Relaxation rate of a facilitated spin chain with a softened constraint

In equilibrium the sites of an infinite chain independently hold 0 or 1, with probabilities 1/5 and 4/5. Site i is redrawn at rate 1 if at least one of the sets {i + 1, i + 2} and {i + 1, i + 3} holds only 1's, and at rate 1/20 otherwise. Bound the generator's gap Δ.

All bounds are rounded outwards (lower ones down, upper ones up). The percentage width comes from the printed bounds, as does the percentage after “at least”, which is rounded down.

Minus the generator is H = Σhᵢ, where hᵢ = g(1 − average over site i), and the rate g depends on the context, which is written with a dot for that site. Comparison with independent sites gives Δ ≥ 1/20.

On 2 free sites (in parentheses) between fixed ones, the nonzero blocks of H are
(00,01,10,11)000 (and 1 more with this spectrum): [[8,−4,−4,0], [−1,5,0,−4], [−1,0,5,−4], [0,−1,−1,2]]/100, eigenvalues 0, 1/20 (×2), 1/10
(00,01,10,11)010 (and 2 more with this spectrum): [[8,−4,−4,0], [−1,81,0,−80], [−1,0,5,−4], [0,−20,−1,21]]/100, characteristic polynomial x(20x − 1)(2000x² − 2200x + 181), eigenvalues 0, 1/20, 0.0896, 1.01
(00,01,10,11)101 (and 2 more with this spectrum): [[84,−80,−4,0], [−20,100,0,−80], [−1,0,81,−80], [0,−20,−20,40]]/100, characteristic polynomial x(x − 1)(100x² − 205x + 86), eigenvalues 0, (41 − √305)/40, 1, (41 + √305)/40

On 3 free sites, the slowest blocks of H are
(000,001,010,011,100,101,110,111)000 (and 1 more with this spectrum): [[12,−4,−4,0,−4,0,0,0], [−1,9,0,−4,0,−4,0,0], [−1,0,9,−4,0,0,−4,0], [0,−1,−1,82,0,0,0,−80], [−1,0,0,0,9,−4,−4,0], [0,−1,0,0,−1,6,0,−4], [0,0,−1,0,−1,0,6,−4], [0,0,0,−20,0,−1,−1,22]]/100, characteristic polynomial x(20x − 1)²(10x − 1)²(50000x³ − 62500x² + 12300x − 617), eigenvalues 0, 1/20 (×2), 0.0824, 1/10 (×2), 0.147, …
(000,001,010,011,100,101,110,111)010 (and 1 more with this spectrum): [[12,−4,−4,0,−4,0,0,0], [−1,85,0,−80,0,−4,0,0], [−1,0,9,−4,0,0,−4,0], [0,−20,−1,101,0,0,0,−80], [−1,0,0,0,9,−4,−4,0], [0,−1,0,0,−1,82,0,−80], [0,0,−1,0,−1,0,6,−4], [0,0,0,−20,0,−20,−1,41]]/100, eigenvalues 0, 1/20, 0.0893, 0.0896, 0.140, …

A short certificate, checked exactly, is M = 0.2{h₁,h₂} + 0.32{h₂,h₃} + 0.48{h₃,h₄} + 0.6{h₁,h₃} + 0.4{h₂,h₄} + {h₁,h₄} + ΣᵢΣ_P aᵢ(P) g(P) Pᵢ ≥ 0, where h = Σg(P) P, with one projector P for each context:
context | g | a₁, a₂, a₃, a₄ | g − Σa
·000 | 1/20 | −0.06, −0.05, 0, 0.03 | 0.13
·001 | 1/20 | −0.05, −0.05, 0, 0.02 | 0.13
·010 | 1/20 | −0.1, 0, 0, 0.02 | 0.13
·011 | 1/20 | −1.3, −0.4, 1.6, 0.02 | 0.13
·100 | 1/20 | −0.1, 0, 0.01, 0.01 | 0.13
·101 | 1 | 0.5, 0.1, 0.15, 0.12 | 0.13
·110 | 1 | 0.2, 0.4, 0.25, 0.02 | 0.13
·111 | 1 | 0.35, 0.3, 0.2, 0.02 | 0.13
The anticommutators have total weight 1 at each distance up to 3, as in H², and farther terms commute and have products ≥ 0. So the translates of M add up to at most H² − 0.13H, and Δ ≥ 0.13.

Upper bounds. A test function Σₓe^(ikx)uₓ gives Δ ≤ f/S, its Dirichlet form over its variance, per site. Below, [w] is 1 where the string w occurs and 0 elsewhere. For u = [000] at k = 0, f sums probability × rate × |change|² over one direction of each move that contributes: 00(1→0)00 4/3125 × 1/100 × 9; 00(1→0)01 16/3125 × 1/100 × 4; 00(1→0)100 16/15625 × 1/100 × 1; 00(1→0)101 64/15625 × 1/5 × 1; 00(1→0)11 64/3125 × 1/5 × 1; 10(1→0)00 16/3125 × 1/100 × 4; 10(1→0)01 64/3125 × 1/100 × 1; 1(1→0)00 16/625 × 1/100 × 1. S is the Fourier sum of the covariances at all distances, and both come from unrounded values. The best few distinct bounds from each length of string, with k the best multiple of π/2 or π/3 for each u:
u | mean | covariance at distance 0, 1, … | k | S | f | Δ ≤
[0] | 1/5 | 4/25 | 0 | 4/25 | 0.1247 | 0.780
[00] | 1/25 | 24/625, 4/625 | 0 | 32/625 | 0.027187 | 0.531
[10] | 4/25 | 84/625, −16/625 | π | 116/625 | 0.104 | 0.561
[000] | 1/125 | 124/15625, 24/15625, 4/15625 | 0 | 36/3125 | 0.00591 | 0.514
[100] | 4/125 | 484/15625, −16/15625, −16/15625 | π/2 | 516/15625 | 0.02166 | 0.656
[0000] | 1/625 | 0.00160, 0.000317, 24/390625, 4/390625 | 0 | 928/390625 | 2496/1953125 | 78/145
[00000] | 1/3125 | 0.000320, 0.0000639, 0.0000127, 2.46×10⁻⁶, … | 0 | 0.0004788 | 0.0002748 | 0.574
[000000] | 1/15625 | 0.0000640, 0.0000128, 2.56×10⁻⁶, 5.08×10⁻⁷, … | 0 | 0.00009594 | 0.00005880 | 0.613
Optimizing u on 2, 3, 7, 9 sites (2, 4, 64, 256 parameters, 0.4 s) gives Δ ≤ 0.513, 0.437, 0.377, 0.373.

Lower bounds. Let εₘ be the least nonzero level of m consecutive terms with the worst fixed boundary. Terms more than 3 apart commute, so their products are ≥ 0, and ‖h‖ ≤ 1. Squaring the block and adding its translates, as Knabe did, then gives Δ ≥ (mεₘ − 3²)/(m − 3), which no length below makes positive. More flexibly, a semidefinite program makes Σᵢⱼhᵢhⱼ/(m − |i − j|) − γΣhᵢ/m + Y⊗1 − 1⊗Y ≥ 0 on the block, where Y acts on the excited states of m − 1 terms, within each class of strings that they connect. Over all translates Y cancels and only distant products are missing, so H² ≥ γH and Δ ≥ γ.
m | largest matrix | εₘ ≥ | that boundary | unknowns in Y | γ | seconds
4 | 16 | 1/20 | …000 | 224 | 0.173 | 0.06
5 | 32 | 1/20 | …000 | 960 | 0.221 | 0.4
6 | 64 | 1/20 | …000 | 3968 | 0.262 | 11
7 | 128 | 0.049999 | …000 | – | not run | 0.07
8 | 256 | 0.049999 | …000 | – | not run | 0.4

What mattered at m = 5. Each version of that inequality is limited by a worst block state (uncertified), whose products at distance 0, 1, … add up to about the best γ, in units of its energy. With Y = 0 it has ≈0, ≈0, ≈0, 29, 71% of its energy on successive terms (averaged over degenerate states), whereas Y forces equal shares.
version | % of its energy in the leading contexts | products by distance | γ
Y = 0 | ·100: 37.1, ·000: 20.0, ·001: 14.3, ·010: 14.3, the rest: 14.3 | 0.0500, ≈0, ≈0, ≈0, ≈0 | 0.0499
no products beyond distance 3 | ·000: 29, ·010: 26, ·100: 25, ·001: 16, the rest: 4 | 0.082, 0.020, 0.030, 0.044 | 0.175
full | ·100: 32, ·000: 30, ·010: 28, ·001: 5, the rest: 5 | 0.095, 0.008, 0.027, 0.054, 0.037 | 0.221

So 0.262 ≤ Δ ≤ 0.373, a width of 30% of the upper bound. The level ε₈ ≤ 0.050001, with ≈0, ≈0, ≈0, ≈0, ≈0, ≈0, 29, 71% of its energy on successive terms (averaged over its degenerate states), lies at least 80% below Δ: the ends put it inside the bulk gap.